A bulk donor with Weyl spin–orbit coupling

In effective atomic units, H = ½p² + 0.2σ·p − 1/r, with Pauli matrices σ. Enclose E, the second level with total angular momentum J = 1/2, in the 3D continuum.

Bounds are rounded outwards (lower ones down, upper ones up), and each ε up to which W ≥ 0 is proved is rounded down. Gaps and percentages come from the printed numbers.

Without the attraction, H₀ has the lowest band ½p² − √((0.2p_x)² + (0.2p_y)² + (0.2p_z)²). Its minimum is at |p| = 0.2, where the energy is E₀ = −0.2²/2 = −0.02.

Giving 0.355p² to the attraction puts its second level in this sector, n = 2, at −0.125/0.71. Then the band of H₀ − 0.355p² starts at −0.2²/0.58 = −2/29. Together, E ≥ −0.2451.

To prove E ≥ ε, show that H − ε has at most one negative eigenvalue. For a share t of the kinetic energy, write H − ε = [t(p² + λ²)/2 − 1/r] + W. The bracket is diagonal in the Sturmians, which are Coulomb functions with the common exponent λ and ⟨1/r⟩ = 1, here times i^ℓ. Its entries are tλn − 1, with n = radial nodes + ℓ + 1, so only the first few are negative. If W ≥ 0, then W ≥ WP(PWP)⁻¹PW for any projector P (Aronszajn), and with P on a few Sturmians that leaves a finite matrix.

Now P takes all Sturmians with n ≤ N. The upper bound is Rayleigh–Ritz's in the same shells, with its own λ, and both are checked in interval arithmetic.
N | functions | λ | t | lower | upper | gap/binding | seconds, given λ
2 | 3 | 0.55 | 0.735 | −0.187 | −0.125 | 0.41 | 0.009
3 | 5 | 0.6 | 0.64 | −0.1730 | −0.1685 | 0.030 | 0.007
5 | 9 | 0.6 | 0.64 | −0.1712141 | −0.171190 | 1.6e-4 | 0.007
7 | 13 | 0.6 | 0.64 | −0.171207588 | −0.171207511 | 5.1e-7 | 0.007
The binding energy obeys 0.151207511 ≤ E₀ − E ≤ 0.151207588, and relative gaps use its lower end. The earlier lower bound falls short of the best upper one by 49% (shared kinetic energy).

At N = 5 and λ = 0.6, a small t leaves more Sturmians with tλn < 1, and a large t makes W ≥ 0 fail sooner:
t | 1/(tλ) | W ≥ 0 is proved up to ε = | lower
0.06 | 27.8 | −0.0321 | none found
0.2 | 8.33 | −0.0610 | none found
0.4 | 4.17 | −0.1054 | −0.171272
0.64 | 2.60 | −0.1708 | −0.1712141
0.81 | 2.06 | −0.2511 | −0.2511

The best Ritz function's moments (uncertified) are ⟨1/r⟩ ≈ 0.265, ⟨r⟩ ≈ 5.40 and ⟨σ·p⟩ ≈ −0.389. The weights of ℓ = 0 and 1 are 0.7367 and 0.2633.

Other levels, bounded the same way:
sector | level | lower | upper | level − E ≥ | ≤
J = 3/2 | 1 | −0.19153 | −0.19152 | −0.02033 | −0.02031
J = 5/2 | 1 | −0.11773 | −0.11772 | 0.05347 | 0.05349
J = 1/2 | 1 | −0.55606 | −0.55605 | −0.38486 | −0.38484

Varying a factor on the coupling:
factor | E₀ | binding at least | at most
0.3 | −0.0018 | 0.12839 | 0.12840
0.7 | −0.0098 | 0.14017 | 0.14019
1 | −0.02 | 0.15120 | 0.15121
1.4 | −0.0392 | 0.16645 | 0.16646